⁶²Ga in the p3/2–f5/2–p1/2 shell model with a Gaussian force, spin 1

⁶²Ga is modelled as three protons and three neutrons outside an inert ⁵⁶Ni core, in the finite basis of the orbits 1p3/2, 0f5/2 and 1p1/2 at ε = 0, 0.8 and 1.1 MeV. They interact only through the force v exp(−r₁₂²/(0.6 b)²), for oscillator orbitals of length b, with v = −72, −48, 24 and 120 MeV in triplet-even, singlet-even, triplet-odd and singlet-odd states. Bound E, the lowest of the 777 levels with spin I = 1.

Bounds are rounded outwards (lower ones down, upper ones up). Gaps come from the printed numbers, and each set of other percentages is rounded to sum to 100%, counting any unlisted rest.

Diagonal elements of the interaction V, in MeV:
p3/2–p3/2, J = 0…3: −0.98, −0.49, −0.16, −1.24
p3/2–f5/2, J = 1…4: −1.51, −0.55, −0.32, −0.40 (T = 0) and 0.21, 0.02, 0.05, −0.29 (T = 1)
p3/2–p1/2, J = 1, 2: −1.43, −1.24 (T = 0) and 0.17, −0.49 (T = 1)
f5/2–f5/2, J = 0…5: −0.84, −0.20, −0.18, −0.39, −0.06, −1.14
f5/2–p1/2, J = 2, 3: −0.02, −0.90 (T = 0) and −0.26, 0.09 (T = 1)
p1/2–p1/2, J = 0, 1: −0.41, −0.82
Between J = 0 pairs in p3/2, f5/2, p1/2, V ≈ [−0.98, −0.47, −0.81; −0.47, −0.84, −0.29; −0.81, −0.29, −0.41].

Average over all determinants of protons (p3/2)³, neutrons (p3/2)³. Pair counts times means of the unrounded V, isospin 0 then 1, are 5.625·(−1.015) + 9.375·(−0.300) for p3/2–p3/2. With Σε = 0, this centroid, taken without regard to spin, is −8.52.

H is the sum over 15 pairs of V + (ε₁ + ε₂)/5, whose lowest eigenvalues, with their (J, T), are at least −2.290 (1, 0), −1.724 (1, 0), −1.698 (0, 1) and −1.257 (3, 0). So E ≥ 15·(−2.290) ≥ −34.35. By Yang's bound one pair state holds at most 6·20/(2·24) = 5/2 pairs, so filling the multiplets gives E ≥ (15/2)·(−2.290) + (15/2)·(−1.724) ≥ −30.11.

Minimizing ⟨H⟩ over two-body density matrices that obey necessary conditions gives a lower bound. Coupled to good angular momentum, the matrix has 63 entries, with ⟨I²⟩ = 2 (which fixes the spin only on average). D, Q and G require ⟨O†O⟩ ≥ 0 for O = aa, a†a† and a†a, and T1 and T2 require ⟨O†O + OO†⟩ ≥ 0 for a†a†a† and a†a†a, in blocks labelled by the rank and isospin of O. Where a row's optimum clearly violates a block not yet imposed, one is named.
conditions | blocks, largest size | E ≥ | gap | violated eigenvalue | time
D | 10, 5 | −30.86 | 712% | G(0, 1): −1.7 | 20 ms
DQ | 20, 5 | −30.86 | 712% | G(0, 1): −1.7 | 30 ms
DG | 22, 8 | −14.17 | 105% | T2(3/2, 1/2): −0.13 | 40 ms
DQG | 32, 8 | −14.17 | 105% | T2(3/2, 1/2): −0.13 | 70 ms
+T1 | 45, 22 | −14.16 | 105% | T2(1/2, 1/2): −0.10 | 0.1 s
+T2 | 60, 66 | −13.26 | 72% | – | 0.8 s
From above, diagonalization (5,829 states, 0.4 s) gives −11.27. So −13.26 ≤ E ≤ −11.27 MeV, with the lower bound from the +T2 row, whose own certificate isn't printed. Gaps to that upper bound are shares of 2.75 MeV, the trial state's gain below the centroid.

In the trial state, the DQG certificate's squares make up its gap of 2.90 MeV (G 92%, D 8%). Of its 12 G blocks, these matter most. Listed, from unrounded values, are the lowest eigenvalue at the DQ optimum, the MeV lost if the block is dropped, its squares' value in the trial state, and the main transitions in its leading square.
block | eigenvalue | loss | value | transitions
(0, 1) | −1.65 | 4.6 | <0.001 | 51% f5/2→f5/2, 33% p3/2→p3/2, 16% p1/2→p1/2
(1, 0) | −1.64 | 1.6 | 0.54 | 35% p1/2→p3/2, 24% p3/2→p3/2, 16% p1/2→p1/2
(1, 1) | −0.51 | 1.4 | 1.77 | 31% p1/2→p3/2, 29% p3/2→p3/2, 19% f5/2→f5/2
(2, 0) | −0.31 | 0.21 | 0.13 | 45% f5/2→p3/2, 36% f5/2→p1/2, 12% p1/2→f5/2
(2, 1) | −1.65 | 0.11 | 0.08 | 36% f5/2→p1/2, 22% p1/2→p3/2, 16% f5/2→f5/2
(3, 0) | −0.02 | 0.081 | 0.05 | 50% f5/2→f5/2, 28% f5/2→p1/2, 19% f5/2→p3/2
(4, 0) | 0.03 | 0.013 | 0.10 | 87% f5/2→p3/2, 12% p3/2→f5/2

The orbits' occupations (uncertified), and the number of pairs in the fullest J = 0 isotriplet:
optimum | p3/2 | f5/2 | p1/2 | pairs
DQ | 3.35 | 1.02 | 1.63 | <0.001
DQG | 4.05 | 0.72 | 1.23 | 1.93
+T1 | 3.98 | 0.84 | 1.18 | 1.95
+T2 | 4.26 | 0.67 | 1.07 | 2.00
diagonalization | 4.41 | 0.13 | 1.47 | 1.23

The lowest level of each of these spins, with the same H, has these two lower bounds and upper bound:
I | DQG | +T2 | E ≤
0 | −14.18 | −13.22 | −11.05
1 | −14.17 | −13.26 | −11.27
2 | −14.02 | −13.10 | −10.48
3 | −13.75 | −12.81 | −10.87
4 | −13.36 | −12.38 | −9.51
5 | −12.83 | −11.74 | −9.74
6 | −12.16 | −10.92 | −8.23
These figures can't order I = 0, 2, 3, 4 or 5 against I = 1. Above the I = 1 level, I = 6 lies at 0.35 to 5.03 MeV.